Temple's bound by hand for the lowest Pᵉ level of charges −3, −1, +13 with masses 5, 1, 20

Particles 1, 2 and 3 have charges −3, −1, +13 and masses 5, 1, 20, and move in continuous space. With ħ = 1,
H = p₁²/10 + p₂²/2 + p₃²/40 − 39/r₁ − 13/r₂ + 3/r₁₂,
where r₁ and r₂ are measured from particle 3 and p₃ = −p₁ − p₂.
The Pᵉ sector has L = 1 and even parity. It has no s orbitals, so its continuum starts at E∞ = −760.5, the 2p energy of the pair (1, 3), whose reduced mass is 4. Enclose its lowest level E₁ with a single exponential, relative to the binding energy B = E∞ − E₁.

Bounds are rounded outwards (lower ones down, upper ones up). Gaps and the final percentages come from the printed numbers.

Removing the recoil. Particle 3's kinetic energy and a share of particle 1's attraction form a hydrogenic problem, with no s wave in this sector, so p₃²/40 − 7.8/r₁ ≥ −20 × 7.8²/8. That leaves an atom with a fixed centre:
H ≥ H′ = p₁²/10 + p₂²/2 − 31.2/r₁ − 13/r₂ + 3/r₁₂ − 152.1

The next level. Removing the positive term 3/r₁₂ lowers the first levels to −781.625 (2p2p), −769.88888… (2p3p) and −765.78125 (2p4p). On 2p2p and 2p3p, r₁₂ has the matrix D ≈ [0.3862, −0.1357; −0.1357, 0.9622], and by Cauchy–Schwarz 1/r₁₂ is at least the operator that is D⁻¹ on them and 0 elsewhere (Bazley's projection). Adding 3D⁻¹ to their energies gives [−773.45200, 1.15265; 1.15265, −766.60847], with eigenvalues −773.641 and −766.420. 2p4p and the higher states stay put, so, rounding down, E₂ ≥ −766.42. With no level in between, (H − E₁)(H + 766.42) ≥ 0, which is Temple's E₁ ≥ ⟨H⟩ − σ²/(−766.42 − ⟨H⟩) for a state with ⟨H⟩ < −766.42 and variance σ².

An uncorrelated function. Take φ = A exp(−78r₁ − 2.6r₂), with wⱼ = xⱼ + iyⱼ, A = w₁z₂ − z₁w₂ and θᵢ the angle at particle i:
Hφ/φ = −764.049 − 7.54/r₂ + 3/r₁₂ − 10.14 cos θ₃.
Here ⟨1/r₂⟩ = 1.3, ⟨1/r₁₂⟩ ≈ 1.2986 and ⟨cos θ₃⟩ = 0, so ⟨H⟩ ≈ −764.0490 − 9.8020 + 3.8958 = −769.9552, which rounds up to −769.955. Also ⟨1/r₁₂²⟩ ≈ 2.2460, ⟨1/r₂²⟩ = 169/75, ⟨1/(r₂r₁₂)⟩ ≈ 2.2465, ⟨cos² θ₃⟩ = 0.2 and ⟨cos θ₃/r₁₂⟩ ≈ 0.014317. The covariances of 1/r₂, 1/r₁₂ and cos θ₃ are
[0.563, 0.558, 0; 0.558, 0.560, 0.0143; 0, 0.0143, 0.200].
Weighted by the coefficients in Hφ/φ, the diagonal gives 32.0 + 5.0 + 20.6 and the cross terms −26.1, so σ² ≈ 31.5. Subtracting 31.5/3.535 gives −778.87 ≤ E₁ ≤ −769.955.

A correlated function. Take φ = A exp(−78r₁ − 3.8r₂ − 0.85r₁₂):
Hφ/φ = −768.5145 − 5.02/r₂ + 5.04/r₁₂ − 13.26 cos θ₁ − 3.23 cos θ₂ − 14.82 cos θ₃.
Here ⟨1/r₂⟩ ≈ 2.323517, ⟨1/r₁₂⟩ ≈ 2.318369, ⟨cos θ₁⟩ ≈ 0.04854791, ⟨cos θ₂⟩ ≈ 0.9965098 and ⟨cos θ₃⟩ ≈ 0.01085940, so ⟨H⟩ ≈ −768.514500 − 11.664055 + 11.684580 − 0.643745 − 3.218727 − 0.160936 = −772.517383, which rounds up to −772.5173. The covariances of 1/r₂, 1/r₁₂, cos θ₁, cos θ₂ and cos θ₃ are
[1.795383, 1.755835, 0.04502142, −0.007400498, −8.064646e-5; 1.755835, 1.773070, −3.565567e-4, −0.007318796, 0.04502142; 0.04502142, −3.565567e-4, 0.1997452, −1.876614e-4, −0.1986769; −0.007400498, −0.007318796, −1.876614e-4, 8.622237e-5, −1.897564e-4; −8.064646e-5, 0.04502142, −0.1986769, −1.897564e-4, 0.2000720].
Weighted by the coefficients in Hφ/φ, the diagonal gives 45.2444 + 45.0388 + 35.1207 + 0.0009 + 43.9423 and the cross terms −167.6654, so σ² ≈ 1.682. Subtracting 1.682/6.0973 gives −772.794 ≤ E₁ ≤ −772.5173.

For scale, a separate calculation with 111 Hylleraas terms gives −772.5338746 ≤ E₁ ≤ −772.5338648, whose upper end gives B ≈ 12.0. These are several choices of exp(−αr₁ − βr₂ + γr₁₂), some tuned on a coarse grid:
choice | α, β, γ | E₁ ≤ | σ² | E₁ ≥ | gap/B
hydrogenic | 78, 6.1904…, 0 | −771.390 | 133 | −798.2 | 2.2
tuned for ⟨H⟩ at γ = 0 | 78, 4.8, 0 | −772.430 | 65.3 | −783.3 | 0.91
tuned for Temple at γ = 0 | 78, 2.6, 0 | −769.955 | 31.5 | −778.87 | 0.74
tuned for ⟨H⟩ | 78, 4, −0.85 | −772.531 | 1.82 | −772.829 | 0.025
tuned for Temple | 78, 3.8, −0.85 | −772.5173 | 1.682 | −772.794 | 0.023
exact cusps | 78, 6.1904…, 1.25 | −771.922 | 378.44 | −840.8 | 5.7

One more term, ψ = (1 + t f) A exp(−78r₁ − 3.8r₂ − 0.85r₁₂), with t chosen for the lower bound:
f | t | E₁ ≤ | σ² | E₁ ≥ | gap/B
r₁₂² | −0.038 | −772.523 | 1.54 | −772.776 | 0.021
r₁r₂ cos θ₃ | 0.072 | −772.5175 | 1.54 | −772.771 | 0.021
r₁ | 0.025 | −772.51757 | 1.6003 | −772.781 | 0.022
r₂² | 0.18 | −772.465 | 1.84 | −772.770 | 0.025
The table leaves out f = r₁₂, (r₁ − r₂)², r₁r₂, r₂ and (r₁₂ − r₂), each of which removes under 3% of the lower bound's error. For f = r₂², in Lehmann's form, E₁ ≥ −766.42 + ‖(H + 766.42)ψ‖²/⟨ψ|H + 766.42|ψ⟩ ≈ −766.42 − (38.86 + 24.11t + 8.006t²)/(6.097 + 4.050t + 0.5549t²), which at t = 0.18 is at least −772.770.

Measured from −772.5338648, that function's upper bound is 0.57% of B higher and its lower bound 2.0% lower, against 76% without repulsion. Bazley's small matrix itself gives E₁ ≥ −773.65, which is 9.3% lower.